Zero-point isotope shift between ⁸⁸Sr³²S and ⁸⁸Sr³⁴S

The ¹Σ⁺ state of ⁸⁸Sr³²S, not rotating, is modelled in cm⁻¹ on the whole line by

H = −1.4093 d²/dx² + V, V = 23540y² + 700y³ − 900y⁴ − 500y⁵, y = 1 − e⁻ˣ < 1.

Here x = 1.4(r − 2.471) for a bond length r in Å, and the reduced mass 23.4449 u gives the kinetic coefficient K = 1.4093. V was fitted to CCSD(T)/def2-TZVPP energies from 2.21 to 2.79 Å (rms error 1 cm⁻¹ about its unrounded minimum) and made to keep a single well outside that range; the rounded numbers define H.

For ⁸⁸Sr³⁴S (reduced mass 24.5005 u) V is the same and K = 1.34858. With E(K) the lowest eigenvalue, bound Δ = E(1.4093) − E(1.34858), and the rms spread of r in ⁸⁸Sr³²S. All claims are about this model, not about experiment.

Bounds, including derived ones and any figure marked "at least", are rounded outwards (lower ones down, upper ones up). Percentages of Δ come from the printed bounds, and ⟨V⟩ is the printed upper bound less the kinetic energy.

Sturm's theorem gives V ≥ 22163(y + 0.0004)² − 0.07, a Morse curve, so at each K used below

E(K) ≥ 1.0004√(22163K) − K/4 − 0.07.

This is 176.38 for ⁸⁸Sr³²S and 172.54 for ⁸⁸Sr³⁴S. The state exp(−px − be⁻ˣ) has kinetic energy Kp/2. For ⁸⁸Sr³²S, p = 128.72 and b = 129.2 give 90.702548 and ⟨V⟩ ≈ 91.054585, so E ≤ 181.757133, with energy variance 0.1875. For ⁸⁸Sr³⁴S, p = 131.52 and b = 132 give 88.682621 and ⟨V⟩ ≈ 89.124043, so E ≤ 177.806664, with energy variance 0.1756. From V ≥ 22100y², the next levels are at least 526.2 and 514.8. Temple's inequality subtracts 0.1875/344.44 and 0.1756/336.99, leaving the lower bounds 181.756588 and 177.806142.

Subtracting gives −2 ≤ Δ ≤ 10 with the Morse bound, which does not even fix the sign. But H is linear in K, so E(K) is concave, and the slope Δ/0.06072 lies between those of chords reaching a distance h further out on either side, to fictitious masses. Errors in E are then multiplied by 0.06072/h, while curvature costs more as h grows. With h = 0.7, the Morse formula gives E(2.1093) ≥ 215.7 and E(0.64858) ≥ 119.7, so

(215.7 − 181.757133)/0.7 ≤ Δ/0.06072 ≤ (177.806664 − 119.7)/0.7, or 2.9 ≤ Δ ≤ 5.1.

The table repeats this with three grades of bound on E, each also calculated at the fictitious masses. The last multiplies the trial state by a sextic in y (6 ms per mass), which gives [181.7569648, 181.7569649] and [177.8064887, 177.8064888] for the two real ones.

Δ from | Morse | Temple | Temple, 7 functions
subtraction | [−2, 10] | [3.9499, 3.9510] | [3.9504760, 3.9504762]
h = 0.7 | [2.9, 5.1] | [3.5, 4.8] | [3.5, 4.8]
h = 0.2 | [2.0, 5.7] | [3.77, 4.16] | [3.77, 4.16]
h = 0.05 | [−3, 11] | [3.87, 4.04] | [3.87, 4.04]
h = 0.01 | [−29, 36] | [3.89, 4.01] | [3.90, 4.01]
h = 0.003 | [−106, 111] | [3.89, 4.01] | [3.905, 3.997]

With the Morse bound, chords at h = 0.7 narrow the width from 304% of Δ to 56%. With Temple's, subtraction (0.028% of Δ) beats the best chords (3.0%, at h = 0.01). With 7 functions, subtraction (5.1×10⁻⁶% of Δ) beats the best chords (2.3%, at h = 0.003). The table's best ends give 3.9504760 ≤ Δ ≤ 3.9504762 cm⁻¹. The harmonic rule √23540·(√1.4093 − √1.34858) = 3.96697 is too high by at least 0.016; less the Morse term 0.06072/4 it is 3.95179, too high by at least 0.0013.

The slope dE/dK is ⟨−d²/dx²⟩. Chords to K = 1.4093 ± 0.001, with 11 functions, put it between 64.337 and 64.361, so Heisenberg's inequality gives Var x ≥ 1/(4·64.361). In the other direction, the sum rule Σₙ(Eₙ − E₀)|x₀ₙ|² = 1.4093 gives Var x ≤ 1.4093/(E₁ − E₀). From V ≥ 22200(y + 0.002)² − 2, E₂ ≥ 875, and Lehmann's method with 10 functions proves E₁ − E₀ ≥ 361.419. Dividing by the scale 1.4 Å⁻¹, the rms spread of r in ⁸⁸Sr³²S lies in [4.4517, 4.4604] pm. A grid solution has 4.4562 pm, with 0.37% of the sum rule beyond n = 1 (both uncertified). The harmonic value 4.44279 pm is too low by at least 0.0089 pm.

Gaps and ratios use the printed bounds unless stated. Intermediate decimals and uncertified values are each rounded from full precision.